Bounds on ground-state correlations in the extended Hubbard model on a chain with four-rings, hexagons and five sites per cell at n = 1

Spin-½ electrons move on an infinite one-dimensional lattice with sites A, B, C, D and E in each cell. Each cell's bonds, with the far end's cell offset in brackets, are of three types:
  α: A–D, A–D(1)
  β: B–E, C–E, C–E(1), E–B(1)
  γ: D–E
Coordination numbers are 2 for A, B and C, 3 for D, and 5 for E.

  H = Σ_bonds [−t T_ij + V q_i q_j] + Σ_sites (U/2) q_i²,

with T_ij = Σ_σ (c†_iσ c_jσ + h.c.) and q_i = n_i − 1. Here t = 1, V = 1 and U = 12. There is n = 1 electron per site, and e is the ground-state energy per site. What can be proved about ⟨q(A0)²⟩ and ⟨q(C0) q(E0)⟩ and about other local means, in any ground state averaged over the translations and point symmetries of H? Sites are named by position, so B1 is site B of cell 1.

Bounds and proved ranges are rounded outwards (lower ends down, upper ends up). Percentages and ratios come from the printed numbers.

Averaging also over spin rotations and the particle–hole symmetry changes none of the means bounded here. The state's expectation values (moments) have the given density, and obey four more kinds of constraint. Minimizing and maximizing a mean over all symmetric moments that do so is a semidefinite program, whose dual certifies the range.

Positivity: ⟨O†O⟩ ≥ 0 for every O on one bond, and for all linear combinations of the following. Operators are taken from windows: those of radius 0 to 2, counted in bonds, around the sites A0 C0 D0 E0 B1 E1 hold 6, 12 and 16 sites. The largest supplies c_i; b_i. That of radius 0 supplies S_i; {n_i, n_i²}; c_i c_i; c†_i c_j; c_i c_j; q_i c_j; S_i c_j; c†_i c_j c_j; S_i S_j; c†_i c_j c_k. Here a pair i, j is a bond; a triple i, j, k is any three connected sites; b_iσ = (2n_i,−σ − 1)c_iσ; S is the spin. Adjoints and all spin components are included. Positivity is also imposed for all O on the sites A0 D0 E0 and C0 E0 B1. These involve 814 moments and give e ≥ −0.3597.

Energy: a ground state lies below every trial state. Uncorrelated sites, filled at random so as to minimize just the on-site terms, have energy 0. A Hartree–Fock state (local spins up to 0.48, a net spin of 0.10 per site) gives e ≤ −0.2482. Matrix-product states of bond dimension 16, 40 and 100 give e ≤ −0.2827, −0.2929 and −0.2947, the last with Sᶻ = 1/2 per cell. So the moments' energy is held below −0.2947.

Stationarity: ⟨[H, O]⟩ = 0 for every number-conserving O. A search among O of low degree gave five independent equations with no new moments, raising the bound to −0.3594.

Stability: the state is a ground state of H − μN for some chemical potential μ, so ⟨O†[H − μN, O]⟩ ≥ 0. This is imposed for linear combinations of one-site operators from the window of radius 0. Particle–hole symmetry allows μ = 0, so they may add or remove particles. For Hermitian O it is the sum rule ⟨[O, [H, O]]⟩ ≥ 0:
  O = q(A0) gives 2⟨T(A0,D0)⟩ ≥ 0.

The table has the proved ranges as constraints are added, and then as some are weakened again.
constraints | ⟨q(A0)²⟩ | ⟨q(C0) q(E0)⟩ | seconds
single bonds and energy | 0.000 to 0.820 | −0.6304 to 0.1336 | <0.1
positivity and energy | 0.003 to 0.148 | −0.0576 to 0.0031 | 3
+ stationarity | 0.004 to 0.148 | −0.0481 to 0.0004 | 4
+ stability | 0.004 to 0.148 | −0.0481 to −0.0023 | 4
all four, with the mean-field ceiling −0.2482 | 0.000 to 0.188 | −0.0644 to 0.0013 | 4
no energy ceiling | 0.000 to 0.199 | −0.0751 to 0.0043 | 4
no energy ceiling and no stability | 0.000 to 1.000 | −0.9250 to 1.0000 | 3
For ⟨q(A0)²⟩, stationarity narrows the range hardly at all. With no ceiling it is 1.4 times as wide, and there stability cuts 80% of the range. For ⟨q(C0) q(E0)⟩, stationarity narrows the range by 20%, and stability then narrows it by 5.6%. With no ceiling it is 1.7 times as wide, and there stability cuts 96% of the range.

With all constraints, and P_ij = c†_i↑ c†_i↓ c_j↓ c_j↑ + h.c., the proved ranges are these, beside uncertified values.
mean | bonds apart | proved range | best trial state | mean field
⟨q(A0)²⟩ | 0 | 0.004 to 0.148 | 0.041 | 0.032
⟨q(D0)²⟩ | 0 | 0.012 to 0.165 | 0.055 | 0.047
⟨q(C0)²⟩ | 0 | 0.020 to 0.074 | 0.035 | 0.030
⟨q(E0)²⟩ | 0 | 0.041 to 0.164 | 0.080 | 0.075
⟨T(A0,D0)⟩ | 1 | 0.172 to 0.908 | 0.457 | 0.354
⟨T(C0,E0)⟩ | 1 | 0.255 to 0.537 | 0.391 | 0.342
⟨T(D0,E0)⟩ | 1 | −0.035 to 0.713 | 0.347 | 0.345
⟨S(C0)·S(E0)⟩ | 1 | −0.443 to −0.069 | −0.315 | −0.234
⟨S(A0)·S(D0)⟩ | 1 | −0.733 to 0.021 | −0.391 | −0.242
⟨S(D0)·S(E0)⟩ | 1 | −0.619 to 0.229 | −0.231 | −0.231
⟨S(E0)·S(E1)⟩ | 2 | −0.496 to 0.241 | 0.156 | 0.213
⟨S(C0)·S(D0)⟩ | 2 | −0.494 to 0.247 | 0.164 | 0.231
⟨q(C0) q(E0)⟩ | 1 | −0.0481 to −0.0023 | −0.0159 | −0.0146
⟨q(D0) q(E0)⟩ | 1 | −0.066 to 0.029 | −0.014 | −0.015
⟨q(A0) q(D0)⟩ | 1 | −0.099 to 0.012 | −0.019 | −0.016
⟨P(C0,E0)⟩ | 1 | −0.003 to 0.037 | 0.016 | 0.015

The sign of the spin correlation is antiferromagnetic for ⟨S(C0)·S(E0)⟩, and left open for ⟨S(A0)·S(D0)⟩, ⟨S(D0)·S(E0)⟩, ⟨S(E0)·S(E1)⟩ and ⟨S(C0)·S(D0)⟩. The ranges exclude none of the mean-field values. The energy itself is known to 22% of the 0.2947 gained over the uncorrelated sites: −0.3594 ≤ e ≤ −0.2947.